Anticommuting sets for the Majorana–Hubbard model on a graph of eight sites and nine bonds

The γᵢ are Hermitian, with γᵢγⱼ + γⱼγᵢ = 2δᵢⱼ, and act on 16 states, of both fermion parities. A string is a Hermitian product such as iγ₁γ₂, and squares to 1. Enclose the lowest eigenvalue E₀ of
  (a) H = 3iγ₁γ₂ + 3iγ₂γ₃ + iγ₂γ₄ + 3iγ₂γ₅ + iγ₄γ₆ + 2iγ₅γ₆ + 3iγ₅γ₇ + iγ₆γ₈ + iγ₇γ₈ + γ₂γ₄γ₅γ₆ + 3γ₅γ₆γ₇γ₈
  (b) H = −iγ₁γ₂ − iγ₂γ₃ − iγ₂γ₄ − iγ₂γ₅ − iγ₄γ₆ − iγ₅γ₆ − iγ₅γ₇ − iγ₆γ₈ − iγ₇γ₈ + γ₂γ₄γ₅γ₆ + γ₅γ₆γ₇γ₈

Bounds are rounded outwards (lower ones down, upper ones up). Percentages come from the rounded numbers as printed.

(a) Giving each term its own lowest eigenvalue, E₀ ≥ −22. These terms anticommute:
  iγ₁γ₂ with iγ₂γ₃, iγ₂γ₄, iγ₂γ₅, γ₂γ₄γ₅γ₆
  iγ₂γ₃ with iγ₂γ₄, iγ₂γ₅, γ₂γ₄γ₅γ₆
  iγ₂γ₄ with iγ₂γ₅, iγ₄γ₆
  iγ₂γ₅ with iγ₅γ₆, iγ₅γ₇, γ₅γ₆γ₇γ₈
  iγ₄γ₆ with iγ₅γ₆, iγ₆γ₈, γ₅γ₆γ₇γ₈
  iγ₅γ₆ with iγ₅γ₇, iγ₆γ₈
  iγ₅γ₇ with iγ₇γ₈, γ₂γ₄γ₅γ₆
  iγ₆γ₈ with iγ₇γ₈, γ₂γ₄γ₅γ₆
A sum Σ aP of mutually anticommuting strings squares to Σ a², so it is at least −√(Σ a²). Splitting the terms into such groups,
  3iγ₁γ₂ + 3iγ₂γ₃ + iγ₂γ₄ + 3iγ₂γ₅ ≥ −√(9 + 9 + 1 + 9) = −2√7
  iγ₄γ₆ + 3γ₅γ₆γ₇γ₈ ≥ −√(1 + 9) = −√10
  2iγ₅γ₆ + 3iγ₅γ₇ ≥ −√(4 + 9) = −√13
  iγ₆γ₈ + iγ₇γ₈ ≥ −√(1 + 1) = −√2
  γ₂γ₄γ₅γ₆ ≥ −1
and E₀ ≥ −1 − √2 − 2√7 − √10 − √13 ≥ −14.4736.

Putting a = ⟨P⟩ gives Σ⟨P⟩² ≤ 1 on any such set. These inequalities can be added with weights, even where the sets overlap. The weighted sets
  4 × {iγ₁γ₂, iγ₂γ₃, iγ₂γ₄, iγ₂γ₅}
  3 × {iγ₁γ₂, iγ₂γ₃, γ₂γ₄γ₅γ₆}
  4 × {iγ₂γ₅, iγ₅γ₆, iγ₅γ₇}
  2 × {iγ₄γ₆, iγ₅γ₆, iγ₆γ₈}
  2 × {iγ₅γ₇, iγ₇γ₈}
  3 × {iγ₂γ₅, γ₅γ₆γ₇γ₈}
  2 × {iγ₄γ₆, γ₅γ₆γ₇γ₈}
add up to 7⟨iγ₁γ₂⟩² + 7⟨iγ₂γ₃⟩² + 4⟨iγ₂γ₄⟩² + 11⟨iγ₂γ₅⟩² + 4⟨iγ₄γ₆⟩² + 6⟨iγ₅γ₆⟩² + 6⟨iγ₅γ₇⟩² + 2⟨iγ₆γ₈⟩² + 2⟨iγ₇γ₈⟩² + 3⟨γ₂γ₄γ₅γ₆⟩² + 5⟨γ₅γ₆γ₇γ₈⟩² ≤ 20. By Cauchy–Schwarz, with each squared coupling divided by its coefficient in that sum,
  ⟨H⟩² ≤ 20·(9/7 + 9/7 + 1/4 + 9/11 + 1/4 + 4/6 + 9/6 + 1/2 + 1/2 + 1/3 + 9/5) = 14152/77,
so E₀ ≥ −13.5570.

For an upper bound, start from the uniform mixture with iγ₁γ₂ = iγ₅γ₇ = −1, iγ₆γ₈ = 1. With c = cos θ and s = sin θ, U = exp(iθG/2) has U†PU = cP + i·sPG if P anticommutes with G. Apply U in turn for
  G = iγ₅γ₈, c₁ = 3/5, s₁ = −4/5
  G = iγ₁γ₃, c₂ = 21/29, s₂ = −20/29
  G = γ₂γ₆γ₇γ₈, c₃ = 24/25, s₃ = 7/25
  G = iγ₁γ₄, c₄ = 15/17, s₄ = −8/17
Only products of the fixed strings have nonzero means in the starting state, so ⟨iγ₁γ₂⟩ = −c₂c₃c₄ = −1512/2465, ⟨iγ₂γ₃⟩ = s₂c₃ = −96/145, ⟨iγ₂γ₄⟩ = c₂c₃s₄ = −4032/12325, ⟨iγ₂γ₅⟩ = −s₃ = −7/25, ⟨iγ₄γ₆⟩ = s₁c₂s₃s₄ = 4704/61625, ⟨iγ₅γ₆⟩ = s₁c₃ = −96/125, ⟨iγ₅γ₇⟩ = −c₁c₃ = −72/125, ⟨iγ₆γ₈⟩ = c₁ = 3/5, ⟨iγ₇γ₈⟩ = s₁ = −4/5, ⟨γ₂γ₄γ₅γ₆⟩ = −s₁c₂s₄ = −672/2465, ⟨γ₅γ₆γ₇γ₈⟩ = −c₃ = −24/25. This gives ⟨H⟩ = 3·(−1512/2465) + 3·(−96/145) − 4032/12325 + 3·(−7/25) + 4704/61625 + 2·(−96/125) + 3·(−72/125) + 3/5 − 4/5 − 672/2465 + 3·(−24/25) = −8362/725 ≤ −11.5337.

Hence −13.5570 ≤ E₀ ≤ −11.5337, a gap of 18% of the trial energy's depth below the spectrum's mean (at 0). Numerically (uncertified) E₀ ≈ −11.6454, so the lower bound has 94% of the slack.

(b) Term by term, E₀ ≥ −11. Grouping the terms,
  −iγ₁γ₂ − iγ₂γ₃ − iγ₂γ₄ − iγ₂γ₅ ≥ −√(1 + 1 + 1 + 1) = −2
  −iγ₄γ₆ − iγ₅γ₆ − iγ₆γ₈ ≥ −√(1 + 1 + 1) = −√3
  −iγ₅γ₇ − iγ₇γ₈ ≥ −√(1 + 1) = −√2
  γ₂γ₄γ₅γ₆ + γ₅γ₆γ₇γ₈ ≥ −2 (term by term)
and E₀ ≥ −4 − √2 − √3 ≥ −7.1463.

The weighted sets
  3 × {iγ₁γ₂, iγ₂γ₃, iγ₂γ₄, iγ₂γ₅}
  1 × {iγ₁γ₂, iγ₂γ₃, γ₂γ₄γ₅γ₆}
  1 × {iγ₅γ₇, γ₂γ₄γ₅γ₆}
  3 × {iγ₄γ₆, iγ₅γ₆, iγ₆γ₈}
  2 × {iγ₅γ₇, iγ₇γ₈}
  1 × {iγ₂γ₅, γ₅γ₆γ₇γ₈}
  1 × {iγ₄γ₆, γ₅γ₆γ₇γ₈}
add up to 4⟨iγ₁γ₂⟩² + 4⟨iγ₂γ₃⟩² + 3⟨iγ₂γ₄⟩² + 4⟨iγ₂γ₅⟩² + 4⟨iγ₄γ₆⟩² + 3⟨iγ₅γ₆⟩² + 3⟨iγ₅γ₇⟩² + 3⟨iγ₆γ₈⟩² + 2⟨iγ₇γ₈⟩² + 2⟨γ₂γ₄γ₅γ₆⟩² + 2⟨γ₅γ₆γ₇γ₈⟩² ≤ 12. By Cauchy–Schwarz,
  ⟨H⟩² ≤ 12·(1/4 + 1/4 + 1/3 + 1/4 + 1/4 + 1/3 + 1/3 + 1/3 + 1/2 + 1/2 + 1/2) = 46,
so E₀ ≥ −√46 ≥ −6.7824.

For an upper bound, start from the uniform mixture with iγ₁γ₂ = iγ₅γ₆ = iγ₇γ₈ = 1. Apply U in turn for
  G = iγ₁γ₄, c₁ = 3/5, s₁ = −4/5
  G = iγ₁γ₃, c₂ = 21/29, s₂ = −20/29
Then ⟨iγ₁γ₂⟩ = c₁c₂ = 63/145, ⟨iγ₂γ₃⟩ = −c₁s₂ = 12/29, ⟨iγ₂γ₄⟩ = −s₁ = 4/5, ⟨iγ₂γ₅⟩ = ⟨iγ₄γ₆⟩ = ⟨iγ₅γ₇⟩ = ⟨iγ₆γ₈⟩ = 0, ⟨iγ₅γ₆⟩ = ⟨iγ₇γ₈⟩ = 1, ⟨γ₂γ₄γ₅γ₆⟩ = s₁ = −4/5, ⟨γ₅γ₆γ₇γ₈⟩ = −1. This gives ⟨H⟩ = −63/145 − 12/29 − 4/5 − 1 − 1 − 4/5 − 1 = −158/29 ≤ −5.4482.

Hence −6.7824 ≤ E₀ ≤ −5.4482, a gap of 24% of the trial energy's depth below the spectrum's mean (at 0). Numerically E₀ ≈ −5.5320, so the lower bound has 94% of the slack.